Kerr modes with hopping on a square

The a are boson annihilation operators, with no limit on the numbers n = a†a. Enclose the lowest eigenvalue E₀ of
  (a) H = a₁†²a₁² + a₂†²a₂² + a₃†²a₃² + a₄†²a₄² − (6a₂†a₁ + 6a₄†a₁ + 8a₁² + 6a₃†a₂ + 8a₂² + 6a₄†a₃ + 8a₃² + 8a₄² + h.c.)
  (b) H = −8a₁†a₁ − 8a₂†a₂ − 8a₃†a₃ − 8a₄†a₄ + a₁†²a₁² + a₂†²a₂² + a₃†²a₃² + a₄†²a₄² − (6a₂†a₁ + 6a₄†a₁ + 4a₁² + 6a₃†a₂ + 4a₂² + 6a₄†a₃ + 4a₃² + 4a₄² + h.c.)
  (c) H = −2a₁†a₁ + a₂†a₂ − 2a₃†a₃ − 2a₄†a₄ + a₁†²a₁² + a₂†²a₂² + a₃†²a₃² + 2a₄†²a₄² − (4a₂†a₁ + 3a₄†a₁ + 2a₁² + 4a₃†a₂ + 2a₂² + 3a₄†a₃ + 2a₃² + 12a₄² + h.c.)
  (d) H = 2a₁†²a₁² + 2a₂†²a₂² + 2a₃†²a₃² + 2a₄†²a₄² − (a₂†a₁ + a₄†a₁ + 4a₁² + a₃†a₂ + 4a₂² + a₄†a₃ + 4a₃² + 4a₄² + h.c.)

(a) With |A|² = A†A, put each term that changes the n's into a square:
  6|a₁ − a₂|² = 6a₁†a₁ + 6a₂†a₂ − (6a₂†a₁ + h.c.)
  6|a₁ − a₄|² = 6a₁†a₁ + 6a₄†a₄ − (6a₄†a₁ + h.c.)
  6|a₂ − a₃|² = 6a₂†a₂ + 6a₃†a₃ − (6a₃†a₂ + h.c.)
  6|a₃ − a₄|² = 6a₃†a₃ + 6a₄†a₄ − (6a₄†a₃ + h.c.)
  (2/3)|−12 + a₁²|² = 96 + (2/3)a₁†²a₁² − (8a₁² + h.c.)
  (2/3)|−12 + a₂²|² = 96 + (2/3)a₂†²a₂² − (8a₂² + h.c.)
  (2/3)|−12 + a₃²|² = 96 + (2/3)a₃†²a₃² − (8a₃² + h.c.)
  (2/3)|−12 + a₄²|² = 96 + (2/3)a₄†²a₄² − (8a₄² + h.c.)
Since a†²a² = n(n − 1), what is left is −384 and a function of each whole number n:
  (1/3)n₁(n₁ − 1) − 12n₁ ≥ −114, at n₁ = 18
  (1/3)n₂(n₂ − 1) − 12n₂ ≥ −114, at n₂ = 18
  (1/3)n₃(n₃ − 1) − 12n₃ ≥ −114, at n₃ = 18
  (1/3)n₄(n₄ − 1) − 12n₄ ≥ −114, at n₄ = 18
The squares are nonnegative, so adding all this gives E₀ ≥ −840.

For an upper bound, take coherent states with α = (3.8, 3.8, 3.8, 3.8), which replace each a and a† by its α. Then ⟨H⟩ = 208.5136 + 208.5136 + 208.5136 + 208.5136 − 12·14.44 − 12·14.44 − 16·14.44 − 12·14.44 − 16·14.44 − 12·14.44 − 16·14.44 − 16·14.44 = −783.2256.

Hence −840 ≤ E₀ ≤ −783.2256, a gap of 7.2% of the trial energy's depth below the vacuum (at 0).

(b) Take
  6|a₁ − a₂|² = 6a₁†a₁ + 6a₂†a₂ − (6a₂†a₁ + h.c.)
  6|a₁ − a₄|² = 6a₁†a₁ + 6a₄†a₄ − (6a₄†a₁ + h.c.)
  6|a₂ − a₃|² = 6a₂†a₂ + 6a₃†a₃ − (6a₃†a₂ + h.c.)
  6|a₃ − a₄|² = 6a₃†a₃ + 6a₄†a₄ − (6a₄†a₃ + h.c.)
  (1/3)|−12 + a₁²|² = 48 + (1/3)a₁†²a₁² − (4a₁² + h.c.)
  (1/3)|−12 + a₂²|² = 48 + (1/3)a₂†²a₂² − (4a₂² + h.c.)
  (1/3)|−12 + a₃²|² = 48 + (1/3)a₃†²a₃² − (4a₃² + h.c.)
  (1/3)|−12 + a₄²|² = 48 + (1/3)a₄†²a₄² − (4a₄² + h.c.)
What is left is −192 and
  (2/3)n₁(n₁ − 1) − 20n₁ ≥ −160, at n₁ = 15
  (2/3)n₂(n₂ − 1) − 20n₂ ≥ −160, at n₂ = 15
  (2/3)n₃(n₃ − 1) − 20n₃ ≥ −160, at n₃ = 15
  (2/3)n₄(n₄ − 1) − 20n₄ ≥ −160, at n₄ = 15
So E₀ ≥ −832.

For an upper bound, take coherent states with α = (3.8, 3.8, 3.8, 3.8). Then ⟨H⟩ = −8·14.44 − 8·14.44 − 8·14.44 − 8·14.44 + 208.5136 + 208.5136 + 208.5136 + 208.5136 − 12·14.44 − 12·14.44 − 8·14.44 − 12·14.44 − 8·14.44 − 12·14.44 − 8·14.44 − 8·14.44 = −783.2256.

Hence −832 ≤ E₀ ≤ −783.2256, a gap of 6.2% of the trial energy's depth below the vacuum (at 0).

(c) Take
  4|a₁ − a₂|² = 4a₁†a₁ + 4a₂†a₂ − (4a₂†a₁ + h.c.)
  3|a₁ − a₄|² = 3a₁†a₁ + 3a₄†a₄ − (3a₄†a₁ + h.c.)
  4|a₂ − a₃|² = 4a₂†a₂ + 4a₃†a₃ − (4a₃†a₂ + h.c.)
  3|a₃ − a₄|² = 3a₃†a₃ + 3a₄†a₄ − (3a₄†a₃ + h.c.)
  (1/3)|−6 + a₁²|² = 12 + (1/3)a₁†²a₁² − (2a₁² + h.c.)
  (2/5)|−5 + a₂²|² = 10 + (2/5)a₂†²a₂² − (2a₂² + h.c.)
  (1/3)|−6 + a₃²|² = 12 + (1/3)a₃†²a₃² − (2a₃² + h.c.)
  (3/2)|−8 + a₄²|² = 96 + (3/2)a₄†²a₄² − (12a₄² + h.c.)
What is left is −130 and
  (2/3)n₁(n₁ − 1) − 9n₁ ≥ −35, at n₁ = 7
  (3/5)n₂(n₂ − 1) − 7n₂ ≥ −24, at n₂ = 6
  (2/3)n₃(n₃ − 1) − 9n₃ ≥ −35, at n₃ = 7
  (1/2)n₄(n₄ − 1) − 8n₄ ≥ −36, at n₄ = 8
So E₀ ≥ −260.

For an upper bound, take coherent states with α = (2.5, 2.5, 2.5, 3). Then ⟨H⟩ = −2·6.25 + 6.25 − 2·6.25 − 2·9 + 39.0625 + 39.0625 + 39.0625 + 2·81 − 8·6.25 − 6·7.5 − 4·6.25 − 8·6.25 − 4·6.25 − 6·7.5 − 4·6.25 − 24·9 = −238.5625.

Hence −260 ≤ E₀ ≤ −238.5625, a gap of 9.0% of the trial energy's depth below the vacuum (at 0).

(d) Take
  |a₁ − a₂|² = a₁†a₁ + a₂†a₂ − (a₂†a₁ + h.c.)
  |a₁ − a₄|² = a₁†a₁ + a₄†a₄ − (a₄†a₁ + h.c.)
  |a₂ − a₃|² = a₂†a₂ + a₃†a₃ − (a₃†a₂ + h.c.)
  |a₃ − a₄|² = a₃†a₃ + a₄†a₄ − (a₄†a₃ + h.c.)
  (2/5)|−5 + 2a₁²|² = 10 + (8/5)a₁†²a₁² − (4a₁² + h.c.)
  (2/5)|−5 + 2a₂²|² = 10 + (8/5)a₂†²a₂² − (4a₂² + h.c.)
  (2/5)|−5 + 2a₃²|² = 10 + (8/5)a₃†²a₃² − (4a₃² + h.c.)
  (2/5)|−5 + 2a₄²|² = 10 + (8/5)a₄†²a₄² − (4a₄² + h.c.)
What is left is −40 and
  (2/5)n₁(n₁ − 1) − 2n₁ ≥ −18/5, at n₁ = 3
  (2/5)n₂(n₂ − 1) − 2n₂ ≥ −18/5, at n₂ = 3
  (2/5)n₃(n₃ − 1) − 2n₃ ≥ −18/5, at n₃ = 3
  (2/5)n₄(n₄ − 1) − 2n₄ ≥ −18/5, at n₄ = 3
So E₀ ≥ −272/5 = −54.4.

For an upper bound, take coherent states with α = (1.5, 1.5, 1.5, 1.5). Then ⟨H⟩ = 2·5.0625 + 2·5.0625 + 2·5.0625 + 2·5.0625 − 2·2.25 − 2·2.25 − 8·2.25 − 2·2.25 − 8·2.25 − 2·2.25 − 8·2.25 − 8·2.25 = −49.5.

Hence −54.4 ≤ E₀ ≤ −49.5, a gap of 9.9% of the trial energy's depth below the vacuum (at 0).